Li²⁺ in a spherical cavity with a Robin wall: local-energy bounds

In atomic units, H = −½∇² − 3/r acts in the 3D continuum region r < 1.5, with ∂ψ/∂r = −½ψ at r = 1.5. Bound E, the lowest level with ℓ = 1, from both sides. Levels are counted within that sector.

Bounds are rounded outwards (lower ones down, upper ones up). Gaps come from the printed numbers.

Put r = 1.5x and write the radial function as r f(x). On 0 < x < 1,
  Hf = [−2x f″ − 8f′ − 18f]/(9x).
The boundary condition is f′(1) = −(7/4)f(1). If f > 0 inside, E lies between the extremes of the local energy e = Hf/f (Barta). For e to stay finite, f needs f′(0) = −(9/4)f(0) (the cusp).

For f = a₀ + a₁x + a₂x² that means 9a₀ + 4a₁ = 0 and 7a₀ + 11a₁ + 15a₂ = 0, so f = 60 − 135x + 71x². It has a zero between 0 and 3/4, since f(3/4) = −21/16, and gives no bound.

Degree 3 allows:
  f = 32 − 72x + 67x² − 23x³,
  f′ = −72 + 134x − 69x²,
  f″ = 134 − 138x,
  9x·Hf = −44x − 378x² + 414x³,
  e = (−44 − 378x + 414x²)/(288 − 648x + 603x² − 207x³).
Expand both polynomials in x^j(1 − x)^(3 − j):
j | numerator | denominator | ratio
0 | −44 | 288 | −0.15
1 | −510 | 216 | −2.36
2 | −474 | 171 | −2.77
3 | −8 | 36 | −0.22
The denominators are positive, so f has no other zero and e is a weighted mean of the ratios. Rows 2 and 0, rounded outwards, prove −2.78 ≤ E ≤ −0.15. Subdivision sharpens that to −1.80 ≤ E ≤ −0.15, with e least near x = 0.69.

Degree 6 does better:
  f = 188 − 423x + 495x² − 383x³ + 207x⁴ − 72x⁵ + 12x⁶,
  f′ = −423 + 990x − 1149x² + 828x³ − 360x⁴ + 72x⁵,
  f″ = 990 − 2298x + 2484x² − 1440x³ + 360x⁴,
  9x·Hf = −2286x + 4878x² − 4698x³ + 2034x⁴ − 216x⁶,
  e = (−254 + 542x − 522x² + 226x³ − 24x⁵)/(188 − 423x + 495x² − 383x³ + 207x⁴ − 72x⁵ + 12x⁶).
Expand both polynomials in x^j(1 − x)^(6 − j):
j | numerator | denominator | ratio
0 | −254 | 188 | −1.3511
1 | −982 | 705 | −1.3929
2 | −1622 | 1200 | −1.3517
3 | −1522 | 1127 | −1.3505
4 | −844 | 618 | −1.3657
5 | −248 | 186 | −1.3333
6 | −32 | 24 | −1.3333
Rows 1 and 5, rounded outwards, prove −1.3930 ≤ E ≤ −1.3333. Subdivision sharpens that to −1.3676 ≤ E ≤ −1.3333, with e least near x = 0.24.

The next level in the sector is Δ ≈ 5.14 higher. Polynomials fitted to flatten e about a numerical solution's energy, checked exactly, give:
degree | lower | upper | gap/Δ | seconds
4 | −1.52 | −1.16 | 0.070 | 0.008
6 | −1.3509 | −1.3460 | 9.5e-4 | 0.01
8 | −1.348513 | −1.348476 | 7.2e-6 | 0.01
10 | −1.34849475 | −1.34849457 | 3.5e-8 | 0.02

At E ≈ −1.348 the eigenfunction's series begins 1 − 2.25x + 2.63x² − 2.07x³ + 1.24x⁴ − 0.593x⁵, and f/188 begins 1 − 2.25x + 2.63x² − 2.04x³ + 1.10x⁴ − 0.383x⁵. The printed f of degree 6 has ⟨r⟩ ≈ 1.087, against 1.086 for the eigenfunction (both uncertified). Its bounds are 0.0067 Δ apart, while its mean energy is only 3.3e-6 Δ above E (from unrounded values).

The sector's lowest level of H + g/r is concave in g, with slope ⟨1/r⟩. Local-energy bounds put it above −1.24672 at g = 0.1, above −1.45090 at g = −0.1 and below −1.34849 at g = 0. The two chords give 1.0177 ≤ ⟨1/r⟩ ≤ 1.0241.